Where are the electrons of Es⁴⁹⁺?

Es⁴⁹⁺ (tin-like einsteinium) has 50 electrons and a fixed nucleus, with H = Σᵢ(−½∇ᵢ² − 99/rᵢ) + W (continuum, nonrelativistic, atomic units), where W sums 1/rᵢⱼ over 1225 pairs. Let n count the electrons within R of the nucleus. Bound ⟨n⟩ in an exact ground state, of energy E, for R = 0.02, 0.068, 0.19, 0.39 and 0.48 bohr.

Bounds are rounded outwards (lower ones down, upper ones up). The gap and percentages come from the printed numbers.

The Hartree–Fock determinant [Kr] 4d¹⁰ 4f⁴ ⁵I gives E ≤ −28977. So for any number t, a lower bound L on H + tn gives, in the ground state, t⟨n⟩ ≥ L − E ≥ L + 28977. Smearing the 50 electrons to Gaussians of width s lowers their repulsion, and their difference from a screening charge (charges q shaped like exp(−r²/a²)) has a positive Coulomb energy. Dropping that square gives Onsager's inequality W ≥ Σᵢu(rᵢ) − D, with u(r) = maxₛ[Σq erf(r/√(a² + s²))/r − 1/(√(2π)s)] and D = ΣΣqq′/√(π(a² + a′²)). That leaves independent electrons, whose lowest levels we add up. At t = 0, (q, a) = (1.5, 0.014), (5.6, 0.04), (15.4, 0.099), (27.3, 0.25) gives D ≤ 6547.78 (the unrounded sum of self-energies near 64.1, 313, 956, 1189 and cross terms near 224, 261, 185, 911, 681, 1764). At a few radii, with one term for each Gaussian and the smeared electron's self-energy last, adding the terms as rounded:

r | best s | u(r) | screened charge 99 − ru
0.01 | 0.011 | 86 + 149 + 174 + 123 − 36 = 496 | 94.0
0.02 | 0.013 | 65 + 140 + 172 + 123 − 31 = 469 | 89.6
0.05 | 0.022 | 29.8 + 98.4 + 158.4 + 121.1 − 18.1 = 389.6 | 79.5
0.1 | 0.035 | 15.0 + 55.6 + 126.6 + 115.9 − 11.4 = 301.7 | 68.8
0.2 | 0.063 | 7.5 + 28.0 + 75.8 + 99.3 − 6.3 = 204.3 | 58.1
0.5 | 0.17 | 3.00 + 11.20 + 30.79 + 53.54 − 2.35 = 96.18 | 50.9

Lower bounds on the filled levels of −½∇² − 99/r + u are 1s² −4419.70, 2s² −854.69, 2p⁶ −833.87, 3s² −283.51, 3p⁶ −272.99, 3d¹⁰ −252.94, 4s² −127.27, 4p⁶ −122.22, 4d¹⁰ −112.80, 4f⁴ −100.41, so E ≥ −22803.86 − 6547.78 ≥ −29352. That gap, 375 or 1.3% of the upper bound's size, gets divided by t, so t can't be small, while a large t distorts the atom.

The term tn is a barrier of radius R for t > 0, which bounds the count from below, and a well for t < 0, which bounds it from above. The screening is refitted each time. The table has the best t tried from a round series, and, if that gives information, a smaller and a larger one (or two smaller ones for the well at R = 0.39, where the deepest tried was best).

R | t | L | count
0.02 | 1000 | −27459 | ≥ 1.5
0.02 | 2000 | −25760 | ≥ 1.6
0.02 | 5000 | −22114 | ≥ 1.3
0.02 | −700 | −30798 | ≤ 2.7
0.02 | −1500 | −32588 | ≤ 2.5
0.02 | −3000 | −36447 | ≤ 2.5
0.068 | 200 | −27437 | ≥ 7.7
0.068 | 500 | −24923 | ≥ 8.1
0.068 | 1000 | −22055 | ≥ 6.9
0.068 | −150 | −30920 | ≤ 13.0
0.068 | −300 | −32614 | ≤ 12.2
0.068 | −700 | −37870 | ≤ 12.8
0.19 | 70 | −27423 | ≥ 22.2
0.19 | 150 | −25389 | ≥ 23.9
0.19 | 300 | −22690 | ≥ 20.9
0.19 | −50 | −30814 | ≤ 36.8
0.19 | −100 | −32422 | ≤ 34.5
0.19 | −200 | −36123 | ≤ 35.8
0.39 | 30 | −28003 | ≥ 32.4
0.39 | 70 | −26423 | ≥ 36.4
0.39 | 150 | −23921 | ≥ 33.7
0.39 | −200 | −39097 | ≤ 50.6 (no information)
0.39 | −500 | −54014 | ≤ 50.1 (no information)
0.39 | −1000 | −78961 | ≤ 49.99
0.48 | 30 | −27894 | ≥ 36.1
0.48 | 70 | −26129 | ≥ 40.6
0.48 | 150 | −23596 | ≥ 35.8
0.48 | −1000 | −79258 | ≤ 50.3 (no information)

For the barrier of height 500 and radius 0.068, (q, a) = (1.8, 0.016), (3.6, 0.044), (16.9, 0.11), (27.6, 0.27) gives D ≤ 5826.48 and, per electron, the lower bounds 1s² −3977.51, 2s² −636.35, 2p⁶ −550.89, 3s² −241.49, 3d¹⁰ −236.15, 3p⁶ −225.20, 4s² −114.86, 4p⁶ −109.22, 4d¹⁰ −106.37, 4f⁴ −104.52, so H + tn ≥ −19095.56 − 5826.48 ≥ −24923. Hence ⟨n⟩ ≥ (−24923 + 28977)/500 ≥ 8.1. Keeping the screening of t = 0 would give only 7.9.

For the well of depth 300 and radius 0.068, (q, a) = (1.5, 0.014), (6.5, 0.04), (14.8, 0.089), (27.1, 0.24) gives D ≤ 7114.01 and, per electron, the lower bounds 1s² −4681.27, 2p⁶ −1047.86, 2s² −1031.15, 3s² −300.04, 3p⁶ −287.68, 3d¹⁰ −283.36, 4s² −131.39, 4p⁶ −125.99, 4d¹⁰ −121.79, 4f⁴ −97.75, so H + tn ≥ −25499.38 − 7114.01 ≥ −32614. Hence ⟨n⟩ ≤ (−32614 + 28977)/(−300) ≤ 12.2.

Taking the best rows, and that the count lies between 0 and 50:

R | subshells with ⟨r⟩ < R | determinant's count | certified count | enclosed charge 99 − ⟨n⟩
0.02 | 1s | 2.0 | 1.6 to 2.5 | 96.5 to 97.4
0.068 | 1s 2s 2p | 10.0 | 8.1 to 12.2 | 86.8 to 90.9
0.19 | 1s 2s 2p 3s 3p 3d | 28.2 | 23.9 to 34.5 | 64.5 to 75.1
0.39 | 1s 2s 2p 3s 3p 3d 4s 4p 4d 4f | 46.1 | 36.4 to 49.99 | 49.01 to 62.6
0.48 | 1s 2s 2p 3s 3p 3d 4s 4p 4d 4f | 49.0 | 40.6 to 50.0 | 49.0 to 58.4

The intervals span 45%, 41%, 38%, 29% and 19% of the determinant's counts. On average at most 9.4 electrons lie beyond 0.48 bohr.